9 repelling beads joined by 10 springs

Classical beads a to i move in three dimensions. Each of the springs ab, ag, bc, bh, cd, ce, ef, ei, fg, fh has the energy r²/2, and each of the 36 pairs of beads adds −ln r, r being their distance. Springs can cross. Enclose the lowest energy E₀.

Bounds are rounded outwards (lower ones down, upper ones up), the best c down, and energies in other dimensions up. Gaps come from the printed bounds.

For any w > 0, −ln r ≥ m(w) − wr²/2 with m = (1 + ln w)/2, and equality at w = 1/r². Giving each pair a weight w leaves Σ m(w) plus a quadratic form in the positions, with the matrix Ω = L − L(w), where L is the springs' graph Laplacian and L(w) that of the weights. So Ω ⪰ 0 proves E₀ ≥ Σ m(w).

Equal weights. The degrees are 2, 3, 3, 1, 3, 3, 2, 2, 1, and det(λ − L) = λ(λ⁴ − 9λ³ + 26λ² − 28λ + 9)(λ⁴ − 11λ³ + 40λ² − 54λ + 21). Its lowest nonzero root, 0.5587, must cover the eigenvalue 9w of L(w), so w = 0.06207 (rounded down) and E₀ ≥ −32.04.

Paths. There are 10, 15, 9, 2 pairs at graph distances D = 1, 2, 3, 4. Try w = c/D². By Cauchy–Schwarz a pair's r² is at most D times the sum of r² along a shortest path, so it loads each spring there by c/D, shared equally among such paths. The loads, divided by c, are
bc ce ef: 1 + 4/2 + 4/3 + 1/4 = 4.5833
cd ei: 1 + 2/2 + 4/3 + 1/4 = 3.5833
ab fg: 1 + 3/2 + 2/3 + 1/4 = 3.4167
bh fh: 1 + 3/2 + 1/3 = 2.8333
ag: 1 + 2/2 + 1/3 + 1/4 = 2.5833
Loads up to 1 keep Ω ⪰ 0, so c ≈ 0.2182. The unrounded c gives m ≈ −0.2612, −0.9544, −1.3598, −1.6475 and E₀ ≥ −32.47. Testing Ω directly allows c = 0.3113, for −26.07.

Free weights. E is convex in the Gram matrix of the beads, so its minimum in 8 dimensions is easy to find, and its unrounded distances give the best w, here rounded down.
pairs | D | r | w | m
ab fg | 1 | 1.928 | 0.268 | −0.1584
ag | 1 | 1.485 | 0.453 | 0.1041
bc ef | 1 | 2.278 | 0.192 | −0.3251
bh fh | 1 | 1.476 | 0.458 | 0.1096
cd ei | 1 | 1.873 | 0.285 | −0.1276
ce | 1 | 2.146 | 0.217 | −0.2639
ac eg | 2 | 4.083 | 0.0599 | −0.9075
af bg | 2 | 2.669 | 0.14 | −0.4831
ah gh | 2 | 2.227 | 0.201 | −0.3022
bd fi | 2 | 3.836 | 0.0679 | −0.8449
be cf | 2 | 3.180 | 0.0988 | −0.6573
bf | 2 | 2.294 | 0.19 | −0.3304
ch eh | 2 | 2.991 | 0.111 | −0.5991
ci de | 2 | 3.692 | 0.0733 | −0.8066
ad gi | 3 | 5.652 | 0.0313 | −1.2321
ae cg | 3 | 4.457 | 0.0503 | −0.9949
bi df | 3 | 5.053 | 0.0391 | −1.1208
dh hi | 3 | 4.737 | 0.0445 | −1.0561
di | 3 | 4.716 | 0.0449 | −1.0517
ai dg | 4 | 6.241 | 0.0256 | −1.3326
Ω has the diagonal 0.771, 1.546, 1.913, 0.388, 1.913, 1.546, 0.771, 0.371, 0.388, and exact elimination finds only the positive pivots 0.771, 0.851, 1.25, 0.06, 0.145, 0.241, 0.003, 0.001. So E₀ ≥ −23.220. Weights of 14 digits (<0.01 s) give −23.184638, and with the best of 150 descents in 3D,
−23.184638 ≤ E₀ ≤ −23.184637.

Relative to the spring energy, which the virial theorem fixes at 18, the gap is 49% with equal weights, 52% with paths, 16% with the best c and under 0.0001% with free weights. The relaxed optimum spans 3 dimensions (numerically), with Σx² = 36.1, 17.2, 1.59 along its principal axes. The best energies found in 1D (−17.8120) and in 2D (−23.0412) obey the same bound.